Ground state of 6 logarithmic charges on the interval (−2, 3) beside 3 fixed charges

6 classical unit charges move on the interval (−2, 3), with the pair energy −ln|x − x′|. Each also has the energy U(x) = −ln|x + 2| − ln|x| − 5 ln|x − 3|, from a charge 1 fixed at −2, a charge 1 fixed at 0 and a charge 5 fixed at 3. Find the lowest energy E₀, and how many charges lie on each side of 0.

Bounds, including the cost of any other n, are rounded outwards (lower ones down, upper ones up). Gaps come from the printed bounds.

With the order fixed, and the number n of charges left of 0, every term is convex, so the energy lies above its tangent plane and a stationary point is that sector's minimum. Following Stieltjes, let y = Π(x − x_i). The force on x_i from the other mobile charges is y″/(2y′), and must equal U′ = −1/(x + 2) − 1/x − 5/(x − 3). So (x³ − x² − 6x)y″ + (14x² + 12x − 12)y′ vanishes at all 6 zeros of y, and is a multiple of y. The leading power fixes the factor as 114x + λ, with λ still free.

Moving 114xy to the left leaves a tridiagonal eigenvalue problem for λ:
1 ↦ −114x
x ↦ −100x² + 12x − 12
x² ↦ −84x³ + 22x² − 36x
x³ ↦ −66x⁴ + 30x³ − 72x²
x⁴ ↦ −46x⁵ + 36x⁴ − 120x³
x⁵ ↦ −24x⁶ + 40x⁵ − 180x⁴
x⁶ ↦ 42x⁶ − 252x⁵
The leading minors of λ minus this matrix, by the three-term recursion, are
λ
λ² − 12λ − 1368
λ³ − 34λ² − 4704λ + 30096
λ⁴ − 64λ³ − 9732λ² + 243792λ + 7370784
λ⁵ − 100λ⁴ − 15348λ³ + 863424λ² + 35849952λ − 503708544
λ⁶ − 140λ⁵ − 19628λ⁴ + 2007264λ³ + 81893952λ² − 3956304384λ − 40881749760
λ⁷ − 182λ⁶ − 19796λ⁵ + 3436440λ⁴ + 90413568λ³ − 12617838720λ² − 91537475328λ + 4763462764032

The last has 7 real roots. Each gives a y with a different n, as isolating its zeros in interval arithmetic shows, so every sector is covered. Σx and E use the unrounded zeros.
λ | Σx | zeros | n | E, at least
−118.067 | −6.669 | −1.903, −1.684, −1.362, −0.97, −0.556, −0.194 | 6 | −32.8800
−66.568 | −4.524 | −1.888, −1.633, −1.258, −0.799, −0.324, 1.379 | 5 | −37.4776
−23.341 | −2.723 | −1.871, −1.575, −1.133, −0.58, 0.826, 1.61 | 4 | −39.250520
17.673 | −1.014 | −1.848, −1.496, −0.95, 0.447, 1.076, 1.757 | 3 | −38.6186
65.171 | 0.965 | −1.809, −1.347, 0.25, 0.712, 1.276, 1.884 | 2 | −35.4486
121.353 | 3.306 | −1.721, 0.157, 0.488, 0.935, 1.45, 1.998 | 1 | −29.2336
185.779 | 5.991 | 0.108, 0.351, 0.701, 1.129, 1.602, 2.099 | 0 | −19.3218
Each sector attains its E, so −39.250520 ≤ E₀ ≤ −39.250519, with n = 4. Any other n costs at least 0.63 more. For n = 4, y ≈ x⁶ + 2.723x⁵ − 1.729x⁴ − 8.980x³ − 3.232x² + 5.000x + 2.571.

Cluster bounds, for comparison. Averaging over all subsets of m charges, E is 30/(m(m − 1)) times the mean energy of a subset in the weaker field tU, with t = (m − 1)/5. The same equation gives a subset's minimum. The last column is the gap per pair, relative to the unit coupling.
m | t | best positions | minimum | factor | lower bound | gap
2 | 1/5 | −1.702, 1.231 | −3.33478 | 15 | −50.022 | 72%
3 | 2/5 | −1.803, −0.873, 1.327 | −8.90615 | 5 | −44.531 | 35%
4 | 3/5 | −1.81, −1.14, 0.597, 1.618 | −16.54332 | 5/2 | −41.359 | 14%
5 | 4/5 | −1.848, −1.431, −0.786, 0.731, 1.613 | −26.91175 | 3/2 | −40.368 | 7.4%